The low levels of He₆H¹²⁺ as a piece of the body-centred cubic lattice

Nuclei 1–7, of charges 2, 2, 1, 2, 2, 2, 2, are fixed at (0,2,1), (1,1,0), (1,1,2), (1,3,2), (2,0,1), (2,2,3) and (3,1,2), in units of 1.5/√3. An electron in ℝ³, at distances r₁, …, r₇ from them, has H = −½Δ − 2/r₁ − 2/r₂ − 1/r₃ − 2/r₄ − 2/r₅ − 2/r₆ − 2/r₇ in atomic units. Which levels lie below −5.61125, and in what order?

Bounds are rounded outwards (lower ones down, upper ones up). Gaps come from the printed bounds.

The point group C₃v makes the sites within {1,5,6} and {2,4,7} equivalent. Its 3 symmetry sectors are named here by a function that belongs to each, about the centroid, (s) being the invariant one; (x−y) is 2-fold. The second level of (s) is called 2(s). One s orbital on each of the 7 sites spans 3×(s) and 2×(x−y).

The table gives the distances Rᵢⱼ and, from their unrounded values, the potential of the other charges Zⱼ and ⟨H⟩ (rounded up) in each nucleus's own 1s orbital.
site | to 1 | to 2 | to 3 | to 4 | to 5 | to 6 | to 7 | Σ Zⱼ/Rᵢⱼ | 1s energy
1 | 0 | 1.5 | 1.5 | 1.5 | 2.45 | 2.45 | 2.87 | 5.66 | −7.62
2 | 1.5 | 0 | 1.73 | 2.45 | 1.5 | 2.87 | 2.45 | 5.57 | −7.54
3 | 1.5 | 1.73 | 0 | 1.73 | 1.5 | 1.5 | 1.73 | 7.46 | −7.16

By Birman–Schwinger, the levels below −(3.35)²/2 are as many as the eigenvalues above 3.35 of Σ ZᵢPᵢₙ/n, where Zᵢ is site i's charge and Pᵢₙ projects on its shell n of Sturmians (hydrogen orbitals with exponent 3.35) in the inner product of −½Δ + 5.61125. Past shell N, replacing 1/n by 0 can only lower that count, and by 1/(N+1) only raise it. The larger count is finite once 13/(N+1) < 3.35, from N = 3 on. Interval arithmetic gives these numbers of levels in each sector, and of states in all:
N | (s) | (x−y) | others | states | time
2 | ≥0 | ≥0 | ≥0 | ≥0 | 8 ms
3 | 1–19 | 0–23 | 0–5 | 1–70 | 30 ms
4 | 1–5 | 1–5 | 0–1 | 3–16 | 50 ms
6 | 3–4 | 2 | 0 | 7–8 | 0.1 s
8 | 4 | 2 | 0 | 8 | 0.4 s
So exactly 8 states, not counting spin, lie below −5.61125.

Moving the exponent from 3.35 until a count changes encloses each level E.
level | N=4 (0.2 s) | N=6 (0.4 s) | N=10 (3.9 s) | functions | last gap/(−E)
1(s) | [−9.60, −7.32] | [−8.83, −8.44] | [−8.710, −8.646] | 534 | 0.7%
2(s) | [−8.92, −5.09] | [−7.22, −6.43] | [−6.88, −6.76] | 534 | 2%
3(s) | [−7.59, −4.15] | [−6.80, −5.73] | [−6.49, −6.31] | 534 | 3%
4(s) | [−6.55, −3.34] | [−6.09, −4.77] | [−5.93, −5.80] | 534 | 2%
1(x−y) | [−9.36, −5.81] | [−8.23, −7.45] | [−8.01, −7.88] | 896 | 2%
2(x−y) | [−9.06, −4.22] | [−7.51, −6.12] | [−7.13, −6.94] | 896 | 3%
Of 8 pairs of levels in different sectors, these columns order 0, 6 and 8. N = 10 proves 1(s) < 1(x−y) < 2(x−y) < 2(s) < 3(s) < 4(s).

The first excitation, to 1(x−y), costs between 0.636 and 0.830.

With all lengths times 2, N = 10 gives 1(s) in [−5.22, −4.72], 1(x−y) in [−5.19, −4.58], 2(x−y) in [−5.12, −4.39], 2(s) in [−5.09, −4.28], 3(s) in [−4.33, −4.14] and 4(s) in [−3.751, −3.650]. These enclosures don't show that any pair changes order.